# Squares that vanish on the high-spin state: the three half-filled orbitals of CuC at 2.80 Å, taken as a quartet

CuC, with its nuclei 2.80 Å apart along z. We keep 3 electrons in 3 localized ROHF/def2-SVP orbitals of the quartet, and freeze the other 32. Half filled in the mean field: 1 = σ(Cu–C), 2 = px(C), 3 = py(C).

H = Σ h_pq E_pq + ½ Σ (pq|rs) (E_pq E_rs − δ_qr E_ps), where E_pq = a†_p↑ a_q↑ + a†_p↓ a_q↓. It is defined by these rounded integrals, in millihartree, with h_pq = h_qp and (pq|rs) = (qp|rs) = (rs|pq). Any others are zero.
h11 = −805, h22 = −1122, h33 = −1122
(11|11) = 276, (11|22) = 288, (11|33) = 288, (22|22) = 561, (22|33) = 505, (33|33) = 561
(12|12) = 12, (13|13) = 12, (23|23) = 28

Proved bounds are rounded outwards. Means, estimates and other approximate numbers below are rounded one at a time, so a list of them can miss its exact total in the last digit, and one that shows as zero may just be small.

The determinant |↑↑↑⟩, with every spin up, is the only one with its spin, so it is an exact eigenstate. Its energy is E₀ = −805 − 1122 − 1122 + 288 + 288 + 505 − 12 − 12 − 28 = −2020. Is it the lowest state of 3 electrons, and by how much? The aim is to decide that by writing H − E₀ as a sum of squares |A|² = A†A with nothing left over.

Diagonalizing in floating point finds no lower state, so try to prove that there is none.

## Which squares can appear

The squares must add up to zero in this state, so each A must annihilate it. Write E12 for E_pq with p = 1 and q = 2, n1 = E11 and T12 = E12 + E21. The state has no singlet pair to remove and no room to add one, so P_pp = a_p↓ a_p↑ and P_pq = a_q↓ a_p↑ + a_p↓ a_q↑ annihilate it, and so do their adjoints. No electron can move either, so E_pq − δ_pq annihilates it too. Operators that remove a triplet pair don't, so the repulsion of triplet pairs has to be disposed of in some other way. Between the pairs pq and rs it is (pr|qs) − (ps|qr), with the lower triangle
12: 276
13: 0, 276
23: 0, 0, 477

## Cancelling the triplet repulsion

Each electron has two partners, so for any symmetric matrix λ we may subtract λ(1) + λ(2) from the repulsion of every pair if we add 2 λ to h. With three orbitals, λ has just as many elements as the triplet matrix, and cancels it exactly. The diagonal needs λ_pp + λ_qq = (pp|qq) − (pq|pq), and the rest λ_pq = (pq|rr) − (pr|rq), where r is the third orbital:
λ11 = 37.5, λ22 = 238.5, λ33 = 238.5

What remains is H − E₀ = Σ M_xy P_x†P_y + f. Between the pairs pq and rs, M is half of (pr|qs) + (ps|qr) for the shifted repulsion:
P11: 201
P22: 12, 84
P33: 12, 28, 84
P12: 0, 0, 0, 12
P13: 0, 0, 0, 0, 12
P23: 0, 0, 0, 0, 0, 28
The one-electron part f vanishes in the high-spin state. With its highest level taken as zero, it is
f = 85 − 85 n1

## Paying for the one-electron part

Let N_s = Σ |P_pp|² + ½ Σ_{p<q} |P_pq|² count the singlet pairs. It equals (3.75 − S(S + 1))/2 for total spin S, and so does the same sum for the adjoints. Call the margin of a matrix the largest γ for which its quadratic form is still a sum of squares after subtracting γ N_s. It is the lowest eigenvalue between normalized pairs, which we round down and check exactly. M has the margin 24, but f favours pairing the electrons in its lowest eigenvectors, and has to be paid for first.

The squares of the adjoints supply one-electron terms. For different p, q and r,
P_pp P_pp† − P_pp† P_pp = 1 − n_p
P_pq P_pq† − P_pq† P_pq = 2 − n_p − n_q
P_pq P_pp† − P_pp† P_pq = −E_pq
P_rq P_rp† − P_rp† P_rq = −E_pq
So look for a symmetric Q with Σ Q_xy (P_y P_x† − P_x† P_y) = f, up to a multiple of the fixed number of electrons. Then what remains is Σ Q_xy P_y P_x† + Σ (M − Q)_xy P_x†P_y. The simplest solution pays for each level with its own P_pp, and for each hop with the P_pp of the lower of its two orbitals:
Q(P11, P11) = 85
Q has the margin 0 and M − Q has 24, so H − E₀ ≥ 24 N_s.

There are more unknowns than equations, so the other pairs can share the load. A numerical search for the largest total margin reaches about 24.0 (computed, not proved), and its rounded Q gains nothing over the simplest solution, so we keep the simplest one.

## Result

So it is proved that the multiplet with S = 3/2 is the only ground state of this Hamiltonian, as Hund's first rule would suggest, with the energy −2020 exactly, and that every other spin lies above it by at least the amount in the table. Only these orbitals take part, and they were optimized for one spin, so this doesn't settle the molecule's own spin.
The last column comes from diagonalizing in floating point, and isn't part of the proof.

| S | N_s | lower bound on its energy minus E₀ | computed |
| --- | --- | --- | --- |
| 1/2 | 1.5 | 36 | 36.0 |

# The same method for the three half-filled orbitals of CuC at 3.35 Å, taken as a quartet

CuC, with its nuclei 3.35 Å apart along z. We keep 3 electrons in 3 localized ROHF/def2-SVP orbitals of the quartet, and freeze the other 32. Half filled in the mean field: 1 = s(Cu), 2 = px(C), 3 = py(C).

H = Σ h_pq E_pq + ½ Σ (pq|rs) (E_pq E_rs − δ_qr E_ps), where E_pq = a†_p↑ a_q↑ + a†_p↓ a_q↓. It is defined by these rounded integrals, in millihartree, with h_pq = h_qp and (pq|rs) = (qp|rs) = (rs|pq). Any others are zero.
h11 = −590, h22 = −1086, h33 = −1086
(11|11) = 260, (11|22) = 178, (11|33) = 178, (22|22) = 577, (22|33) = 519, (33|33) = 577
(12|12) = 3, (13|13) = 3, (23|23) = 29

The determinant |↑↑↑⟩, with every spin up, is the only one with its spin, so it is an exact eigenstate. Its energy is E₀ = −590 − 1086 − 1086 + 178 + 178 + 519 − 3 − 3 − 29 = −1922. Is it the lowest state of 3 electrons, and by how much? The aim is to decide that by writing H − E₀ as a sum of squares |A|² = A†A with nothing left over.

Diagonalizing in floating point finds no lower state, so try to prove that there is none.

## Which squares can appear

The state has no singlet pair to remove and no room to add one, so P_pp = a_p↓ a_p↑ and P_pq = a_q↓ a_p↑ + a_p↓ a_q↑ annihilate it, and so do their adjoints. Operators that remove a triplet pair don't, so the repulsion of triplet pairs has to be disposed of in some other way. Between the pairs pq and rs it is (pr|qs) − (ps|qr), with the lower triangle
12: 175
13: 0, 175
23: 0, 0, 490

## Cancelling the triplet repulsion

Each electron has two partners, so for any symmetric matrix λ we may subtract λ(1) + λ(2) from the repulsion of every pair if we add 2 λ to h. The diagonal needs λ_pp + λ_qq = (pp|qq) − (pq|pq), and the rest λ_pq = (pq|rr) − (pr|rq), where r is the third orbital:
λ11 = −70, λ22 = 245, λ33 = 245

What remains is H − E₀ = Σ M_xy P_x†P_y + f. Between the pairs pq and rs, M is half of (pr|qs) + (ps|qr) for the shifted repulsion:
P11: 400
P22: 3, 87
P33: 3, 29, 87
P12: 0, 0, 0, 3
P13: 0, 0, 0, 0, 3
P23: 0, 0, 0, 0, 0, 29
The one-electron part f vanishes in the high-spin state. With its highest level taken as zero, it is
f = 134 − 134 n1

## Paying for the one-electron part

Let N_s = Σ |P_pp|² + ½ Σ_{p<q} |P_pq|² count the singlet pairs. It equals (3.75 − S(S + 1))/2 for total spin S, and so does the same sum for the adjoints. M has the margin 6, but f favours pairing the electrons in its lowest eigenvectors, and has to be paid for first.

The simplest solution pays for each level with its own P_pp, and for each hop with the P_pp of the lower of its two orbitals:
Q(P11, P11) = 134
Q has the margin 0 and M − Q has 6, so H − E₀ ≥ 6 N_s.

A numerical search for the largest total margin reaches about 6.0 (computed, not proved), and its rounded Q gains nothing over the simplest solution, so we keep the simplest one.

## Result

So it is proved that the multiplet with S = 3/2 is the only ground state of this Hamiltonian, as Hund's first rule would suggest, with the energy −1922 exactly, and that every other spin lies above it by at least the amount in the table. Only these orbitals take part, and they were optimized for one spin, so this doesn't settle the molecule's own spin.
The last column comes from diagonalizing in floating point, and isn't part of the proof.

| S | N_s | lower bound on its energy minus E₀ | computed |
| --- | --- | --- | --- |
| 1/2 | 1.5 | 9 | 9.0 |

# The same method for the three half-filled orbitals of CuC at 4.05 Å, taken as a quartet

CuC, with its nuclei 4.05 Å apart along z. We keep 3 electrons in 3 localized ROHF/def2-SVP orbitals of the quartet, and freeze the other 32. Half filled in the mean field: 1 = s(Cu), 2 = px(C), 3 = py(C).

H = Σ h_pq E_pq + ½ Σ (pq|rs) (E_pq E_rs − δ_qr E_ps), where E_pq = a†_p↑ a_q↑ + a†_p↓ a_q↓. It is defined by these rounded integrals, in millihartree, with h_pq = h_qp and (pq|rs) = (qp|rs) = (rs|pq). Any others are zero.
h11 = −500, h22 = −1059, h33 = −1059
(11|11) = 264, (11|22) = 134, (11|33) = 134, (22|22) = 581, (22|33) = 522, (33|33) = 581
(12|12) = 1, (13|13) = 1, (23|23) = 29

The determinant |↑↑↑⟩, with every spin up, is the only one with its spin, so it is an exact eigenstate. Its energy is E₀ = −500 − 1059 − 1059 + 134 + 134 + 522 − 1 − 1 − 29 = −1859. Is it the lowest state of 3 electrons, and by how much? The aim is to decide that by writing H − E₀ as a sum of squares |A|² = A†A with nothing left over.

Diagonalizing in floating point finds no lower state, so try to prove that there is none.

## Which squares can appear

The state has no singlet pair to remove and no room to add one, so P_pp = a_p↓ a_p↑ and P_pq = a_q↓ a_p↑ + a_p↓ a_q↑ annihilate it, and so do their adjoints. Operators that remove a triplet pair don't, so the repulsion of triplet pairs has to be disposed of in some other way. Between the pairs pq and rs it is (pr|qs) − (ps|qr), with the lower triangle
12: 133
13: 0, 133
23: 0, 0, 493

## Cancelling the triplet repulsion

Each electron has two partners, so for any symmetric matrix λ we may subtract λ(1) + λ(2) from the repulsion of every pair if we add 2 λ to h. The diagonal needs λ_pp + λ_qq = (pp|qq) − (pq|pq), and the rest λ_pq = (pq|rr) − (pr|rq), where r is the third orbital:
λ11 = −113.5, λ22 = 246.5, λ33 = 246.5

What remains is H − E₀ = Σ M_xy P_x†P_y + f. Between the pairs pq and rs, M is half of (pr|qs) + (ps|qr) for the shifted repulsion:
P11: 491
P22: 1, 88
P33: 1, 29, 88
P12: 0, 0, 0, 1
P13: 0, 0, 0, 0, 1
P23: 0, 0, 0, 0, 0, 29
The one-electron part f vanishes in the high-spin state. With its highest level taken as zero, it is
f = 161 − 161 n1

## Paying for the one-electron part

Let N_s = Σ |P_pp|² + ½ Σ_{p<q} |P_pq|² count the singlet pairs. It equals (3.75 − S(S + 1))/2 for total spin S, and so does the same sum for the adjoints. M has the margin 2, but f favours pairing the electrons in its lowest eigenvectors, and has to be paid for first.

The simplest solution pays for each level with its own P_pp, and for each hop with the P_pp of the lower of its two orbitals:
Q(P11, P11) = 161
Q has the margin 0 and M − Q has 2, so H − E₀ ≥ 2 N_s.

A numerical search for the largest total margin reaches about 2.0 (computed, not proved), and its rounded Q gains nothing over the simplest solution, so we keep the simplest one.

## Result

So it is proved that the multiplet with S = 3/2 is the only ground state of this Hamiltonian, as Hund's first rule would suggest, with the energy −1859 exactly, and that every other spin lies above it by at least the amount in the table. Only these orbitals take part, and they were optimized for one spin, so this doesn't settle the molecule's own spin.
The last column comes from diagonalizing in floating point, and isn't part of the proof.

| S | N_s | lower bound on its energy minus E₀ | computed |
| --- | --- | --- | --- |
| 1/2 | 1.5 | 3 | 3.0 |

# The same method for the three half-filled orbitals of FeAl²⁺ at 5.60 Å, taken as a quartet

FeAl²⁺, with its nuclei 5.60 Å apart along z. We keep 3 electrons in 3 localized ROHF/def2-TZVP orbitals of the quartet, and freeze the other 34. Half filled in the mean field: 1 = dz²(Fe), 2 = d′′(Fe), 3 = d′′′(Fe).

H = Σ h_pq E_pq + ½ Σ (pq|rs) (E_pq E_rs − δ_qr E_ps), where E_pq = a†_p↑ a_q↑ + a†_p↓ a_q↓. It is defined by these rounded integrals, in millihartree, with h_pq = h_qp and (pq|rs) = (qp|rs) = (rs|pq). Any others are zero.
h11 = −2395, h22 = −2396, h33 = −2396
(11|11) = 874, (11|22) = 807, (11|33) = 807, (22|22) = 875, (22|33) = 809, (33|33) = 875
(12|12) = 33, (13|13) = 33, (23|23) = 33

The determinant |↑↑↑⟩, with every spin up, is the only one with its spin, so it is an exact eigenstate. Its energy is E₀ = −2395 − 2396 − 2396 + 807 + 807 + 809 − 33 − 33 − 33 = −4863. Is it the lowest state of 3 electrons, and by how much? The aim is to decide that by writing H − E₀ as a sum of squares |A|² = A†A with nothing left over.

Diagonalizing in floating point finds no lower state, so try to prove that there is none.

## Which squares can appear

The state has no singlet pair to remove and no room to add one, so P_pp = a_p↓ a_p↑ and P_pq = a_q↓ a_p↑ + a_p↓ a_q↑ annihilate it, and so do their adjoints. Operators that remove a triplet pair don't, so the repulsion of triplet pairs has to be disposed of in some other way. Between the pairs pq and rs it is (pr|qs) − (ps|qr), with the lower triangle
12: 774
13: 0, 774
23: 0, 0, 776

## Cancelling the triplet repulsion

Each electron has two partners, so for any symmetric matrix λ we may subtract λ(1) + λ(2) from the repulsion of every pair if we add 2 λ to h. The diagonal needs λ_pp + λ_qq = (pp|qq) − (pq|pq), and the rest λ_pq = (pq|rr) − (pr|rq), where r is the third orbital:
λ11 = 386, λ22 = 388, λ33 = 388

What remains is H − E₀ = Σ M_xy P_x†P_y + f. Between the pairs pq and rs, M is half of (pr|qs) + (ps|qr) for the shifted repulsion:
P11: 102
P22: 33, 99
P33: 33, 33, 99
P12: 0, 0, 0, 33
P13: 0, 0, 0, 0, 33
P23: 0, 0, 0, 0, 0, 33
The one-electron part f vanishes in the high-spin state. With its highest level taken as zero, it is
f = 3 − 3 n1

## Paying for the one-electron part

Let N_s = Σ |P_pp|² + ½ Σ_{p<q} |P_pq|² count the singlet pairs. It equals (3.75 − S(S + 1))/2 for total spin S, and so does the same sum for the adjoints. M has the margin 66, but f favours pairing the electrons in its lowest eigenvectors, and has to be paid for first.

The simplest solution pays for each level with its own P_pp, and for each hop with the P_pp of the lower of its two orbitals:
Q(P11, P11) = 3
Q has the margin 0 and M − Q has 66, so H − E₀ ≥ 66 N_s.

A numerical search for the largest total margin reaches about 66.0 (computed, not proved), and its rounded Q gains nothing over the simplest solution, so we keep the simplest one.

## Result

So it is proved that the multiplet with S = 3/2 is the only ground state of this Hamiltonian, as Hund's first rule would suggest, with the energy −4863 exactly, and that every other spin lies above it by at least the amount in the table. Only these orbitals take part, and they were optimized for one spin, so this doesn't settle the molecule's own spin.
The last column comes from diagonalizing in floating point, and isn't part of the proof.

| S | N_s | lower bound on its energy minus E₀ | computed |
| --- | --- | --- | --- |
| 1/2 | 1.5 | 99 | 99.0 |

# The same method for the three half-filled orbitals of VO²⁺ at 1.38 Å, taken as a quartet

VO²⁺, with its nuclei 1.38 Å apart along z. We keep 3 electrons in 3 localized ROHF/def2-TZVP orbitals of the quartet, and freeze the other 26. Half filled in the mean field: 1 = dx²−y²(V), 2 = dxy(V), 3 = π′(V–O).

H = Σ h_pq E_pq + ½ Σ (pq|rs) (E_pq E_rs − δ_qr E_ps), where E_pq = a†_p↑ a_q↑ + a†_p↓ a_q↓. It is defined by these rounded integrals, in millihartree, with h_pq = h_qp and (pq|rs) = (qp|rs) = (rs|pq). Any others are zero.
h11 = −2194, h22 = −2194, h33 = −2093
(11|11) = 764, (11|22) = 731, (11|33) = 384, (22|22) = 765, (22|33) = 384, (33|33) = 757
(12|12) = 17, (13|13) = 5, (23|23) = 4

The determinant |↑↑↑⟩, with every spin up, is the only one with its spin, so it is an exact eigenstate. Its energy is E₀ = −2194 − 2194 − 2093 + 731 + 384 + 384 − 17 − 5 − 4 = −5008. Is it the lowest state of 3 electrons, and by how much? The aim is to decide that by writing H − E₀ as a sum of squares |A|² = A†A with nothing left over.

Diagonalizing in floating point finds no lower state, so try to prove that there is none.

## Which squares can appear

The state has no singlet pair to remove and no room to add one, so P_pp = a_p↓ a_p↑ and P_pq = a_q↓ a_p↑ + a_p↓ a_q↑ annihilate it, and so do their adjoints. Operators that remove a triplet pair don't, so the repulsion of triplet pairs has to be disposed of in some other way. Between the pairs pq and rs it is (pr|qs) − (ps|qr), with the lower triangle
12: 714
13: 0, 379
23: 0, 0, 380

## Cancelling the triplet repulsion

Each electron has two partners, so for any symmetric matrix λ we may subtract λ(1) + λ(2) from the repulsion of every pair if we add 2 λ to h. The diagonal needs λ_pp + λ_qq = (pp|qq) − (pq|pq), and the rest λ_pq = (pq|rr) − (pr|rq), where r is the third orbital:
λ11 = 356.5, λ22 = 357.5, λ33 = 22.5

What remains is H − E₀ = Σ M_xy P_x†P_y + f. Between the pairs pq and rs, M is half of (pr|qs) + (ps|qr) for the shifted repulsion:
P11: 51
P22: 17, 50
P33: 5, 4, 712
P12: 0, 0, 0, 17
P13: 0, 0, 0, 0, 5
P23: 0, 0, 0, 0, 0, 4
The one-electron part f vanishes in the high-spin state. With its highest level taken as zero, it is
f = 571 − 2 n1 − 569 n3

## Paying for the one-electron part

Let N_s = Σ |P_pp|² + ½ Σ_{p<q} |P_pq|² count the singlet pairs. It equals (3.75 − S(S + 1))/2 for total spin S, and so does the same sum for the adjoints. M has the margin 8, but f favours pairing the electrons in its lowest eigenvectors, and has to be paid for first.

The simplest solution pays for each level with its own P_pp, and for each hop with the P_pp of the lower of its two orbitals:
Q(P11, P11) = 2, Q(P33, P33) = 569
Q has the margin 0 and M − Q has 8, so H − E₀ ≥ 8 N_s.

A numerical search for the largest total margin reaches about 8.0 (computed, not proved), and its rounded Q gains nothing over the simplest solution, so we keep the simplest one.

## Result

So it is proved that the multiplet with S = 3/2 is the only ground state of this Hamiltonian, as Hund's first rule would suggest, with the energy −5008 exactly, and that every other spin lies above it by at least the amount in the table. Only these orbitals take part, and they were optimized for one spin, so this doesn't settle the molecule's own spin.
The last column comes from diagonalizing in floating point, and isn't part of the proof.

| S | N_s | lower bound on its energy minus E₀ | computed |
| --- | --- | --- | --- |
| 1/2 | 1.5 | 12 | 13.5 |

# The same method for the three half-filled orbitals of FeF(CN)⁺ with its Fe–F bond stretched to 2.45 Å, taken as a quartet

FeF(CN)⁺, linear at the metal, with its Fe–F bond stretched from 1.72 to 2.45 Å. It lies along z. Bond lengths in Å: Fe–C 1.92. We keep 3 electrons in 3 localized ROHF/def2-SVP orbitals of the quartet, and freeze the other 44. Half filled in the mean field: 1 = dyz(Fe), 2 = dxz(Fe), 3 = dxy(Fe).

H = Σ h_pq E_pq + ½ Σ (pq|rs) (E_pq E_rs − δ_qr E_ps), where E_pq = a†_p↑ a_q↑ + a†_p↓ a_q↓. It is defined by these rounded integrals, in millihartree, with h_pq = h_qp and (pq|rs) = (qp|rs) = (rs|pq). Any others are zero.
h11 = −2903, h22 = −2903, h33 = −2863
(11|11) = 958, (11|22) = 882, (11|33) = 884, (22|22) = 958, (22|33) = 884, (33|33) = 962
(12|12) = 38, (13|13) = 38, (23|23) = 38

The determinant |↑↑↑⟩, with every spin up, is the only one with its spin, so it is an exact eigenstate. Its energy is E₀ = −2903 − 2903 − 2863 + 882 + 884 + 884 − 38 − 38 − 38 = −6133. Is it the lowest state of 3 electrons, and by how much? The aim is to decide that by writing H − E₀ as a sum of squares |A|² = A†A with nothing left over.

Diagonalizing in floating point finds no lower state, so try to prove that there is none.

## Which squares can appear

The state has no singlet pair to remove and no room to add one, so P_pp = a_p↓ a_p↑ and P_pq = a_q↓ a_p↑ + a_p↓ a_q↑ annihilate it, and so do their adjoints. Operators that remove a triplet pair don't, so the repulsion of triplet pairs has to be disposed of in some other way. Between the pairs pq and rs it is (pr|qs) − (ps|qr), with the lower triangle
12: 844
13: 0, 846
23: 0, 0, 846

## Cancelling the triplet repulsion

Each electron has two partners, so for any symmetric matrix λ we may subtract λ(1) + λ(2) from the repulsion of every pair if we add 2 λ to h. The diagonal needs λ_pp + λ_qq = (pp|qq) − (pq|pq), and the rest λ_pq = (pq|rr) − (pr|rq), where r is the third orbital:
λ11 = 422, λ22 = 422, λ33 = 424

What remains is H − E₀ = Σ M_xy P_x†P_y + f. Between the pairs pq and rs, M is half of (pr|qs) + (ps|qr) for the shifted repulsion:
P11: 114
P22: 38, 114
P33: 38, 38, 114
P12: 0, 0, 0, 38
P13: 0, 0, 0, 0, 38
P23: 0, 0, 0, 0, 0, 38
The one-electron part f vanishes in the high-spin state. With its highest level taken as zero, it is
f = 88 − 44 n1 − 44 n2

## Paying for the one-electron part

Let N_s = Σ |P_pp|² + ½ Σ_{p<q} |P_pq|² count the singlet pairs. It equals (3.75 − S(S + 1))/2 for total spin S, and so does the same sum for the adjoints. M has the margin 76, but f favours pairing the electrons in its lowest eigenvectors, and has to be paid for first.

The simplest solution pays for each level with its own P_pp, and for each hop with the P_pp of the lower of its two orbitals:
Q(P11, P11) = 44, Q(P22, P22) = 44
Q has the margin 0 and M − Q has 32, so H − E₀ ≥ 32 N_s.

A numerical search for the largest total margin reaches about 60.3 (computed, not proved), and its rounded Q is
Q(P11, P11) = 44, Q(P22, P22) = 44, Q(P33, P33) = 8, Q(P12, P12) = 8, Q(P11, P22) = 28, Q(P11, P33) = 16, Q(P22, P33) = 16
Q has the margin 0 and M − Q has 59.2, so H − E₀ ≥ 59.2 N_s.

## Result

So it is proved that the multiplet with S = 3/2 is the only ground state of this Hamiltonian, as Hund's first rule would suggest, with the energy −6133 exactly, and that every other spin lies above it by at least the amount in the table. Only these orbitals take part, and they were optimized for one spin, so this doesn't settle the molecule's own spin.
The last column comes from diagonalizing in floating point, and isn't part of the proof.

| S | N_s | lower bound on its energy minus E₀ | computed |
| --- | --- | --- | --- |
| 1/2 | 1.5 | 88.8 | 93.9 |